Jaynes–Cummings–Hubbard model on the two-sublattice honeycomb lattice at filling 1/2

Each site of the infinite two-sublattice honeycomb lattice (every bond joins an A to a B) holds any number of photons a, and one two-level atom with lowering operator σ, so that n = a†a + σ†σ counts excitations. An A site (1/2 of all) has 3 neighbours, and a B site has 3 neighbours.
H = −Σ_⟨ij⟩ K_ij + Σ u_i, with K_ij = a_i†a_j + h.c. and u = −6(a†σ + σ†a), to which B sites add (1/3)n.
Bound e, the lowest energy per site at mean density ⟨n⟩ = 1/2.

Bounds and percentage ranges are rounded outwards (lower ends down, upper ends up), and the tail's coefficients down. Gaps and other percentages come from the printed numbers.

Anderson's bound writes H as a sum of overlapping cluster Hamiltonians h, each at least its lowest level. A chemical potential handles the density: replacing u by v = u + 7n shifts e by 3.5. Each h conserves N = Σ n, so small N can be diagonalized (levels at or near the minimum are rounded down, to certified floors). For the tail of large N, h is bounded by a sum of one-site floors, since ±K_ij ≤ n_i + n_j, and a tangent to the lower polariton, −6√n, gives u ≥ −13/4 − (36/13)n before the shift on B.
A bond, from A to B, has h = −K₁₂ + (1/3)v₁ + (1/3)v₂. For N = 0…4 the lowest levels are 0, −0.1756, −0.056, 0.397, 1.007. For whole n the floor is (16/39)n − 13/12 ≥ 0.41n − 13/12 on A and (61/117)n − 13/12 ≥ 0.41n − 13/12 on B, so h ≥ 0.41N − 13/6, which is at least −0.1167 from N = 5 on. So e ≥ −3.5 + 3/2 × (−0.1756) ≥ −3.764.

For the star of bonds around a B site, let h be u + 6.79n at the centre, plus the mean of u + 6.79n − 3K over its 3 neighbours. For N = 0…5 the lowest levels are 0, −0.371, −0.547, −0.546, −0.343, 0.068, and none is below 0.622 from there to N = 17. For whole n the floor is 1.3541n − 3.25 ≥ 0.34n − 3.25 on the centre and 0.34025n − 13/12 ≥ 0.34n − 13/12 on each of 3 tips, so h ≥ 0.34N − 6.5, which is at least −0.38 from N = 18 on. The stars add up to H with u replaced by u + 6.79n, so e ≥ −3.395 + 1/2 × (−0.547) ≥ −3.669.

Trial states bound e from above. The best Gutzwiller product of one-site states that was found has probabilities P(0), P(1), … ≈ 0.520, 0.425, 0.052, 0.003, <0.001, … with |⟨a⟩| = 0.57 and |⟨σ⟩| = 0.38 on A, and 0.584, 0.372, 0.042, 0.002, <0.001, … with |⟨a⟩| = 0.54 and |⟨σ⟩| = 0.36 on B. From its unrounded amplitudes, on-site energy −2.6757 and hopping −0.9187 give e ≤ −3.594. Products of clusters of 2 sites, holding 1/3 of the bonds, give −3.598. Those of 3 sites, holding 4/9 of the bonds, give −3.600.

In the table, a cluster's bonds first have equal weights within a class, each with its share of its ends. Then each u, n and bond gets its own weight. The chemical potential is optimized for every entry. Sectors up to the listed N are certified one by one, on symmetric states, which hold the lowest level by Perron–Frobenius. Gaps from the reweighted bounds to −3.600 are relative to T = 0.913, the size of the hopping energy in the cluster product.
clusters | sites | N ≤ | states in the largest sector | e ≥ (equal) | e ≥ (reweighted) | gap | seconds
bonds | 2 | 18 | 72 | −3.764 | −3.764 | 18% | 0.1
pairs of adjacent bonds | 3, 3 | 10 | 211 | −3.685 | −3.680 | 8.8% | 1
stars | 4, 4 | 21 | 4586 | −3.672 | −3.669 | 7.6% | 5
hexagons | 6 | 18 | 175146 | −3.654 | −3.654 | 5.9% | 37

At the optimum the 6-site cluster has N = 3. Thus −3.654 ≤ e ≤ −3.600, and the Gutzwiller bound is too high by 0.65% to 6.6% of T.

With the hopping scaled by s, using reweighted pairs of adjacent bonds:
s | e ≥ | Gutzwiller e ≤
1/4 | −3.087 | −3.044
1/2 | −3.256 | −3.188
3/4 | −3.457 | −3.376
5/4 | −3.917 | −3.833
3/2 | −4.168 | −4.088
2 | −4.705 (limited by the tail) | −4.632
As e is concave in s, the true hopping energy at s = 1 is at least (−4.705 + 3.6)/1 = −1.105 and at most (−3.6 + 3.256)/0.5 = −0.688.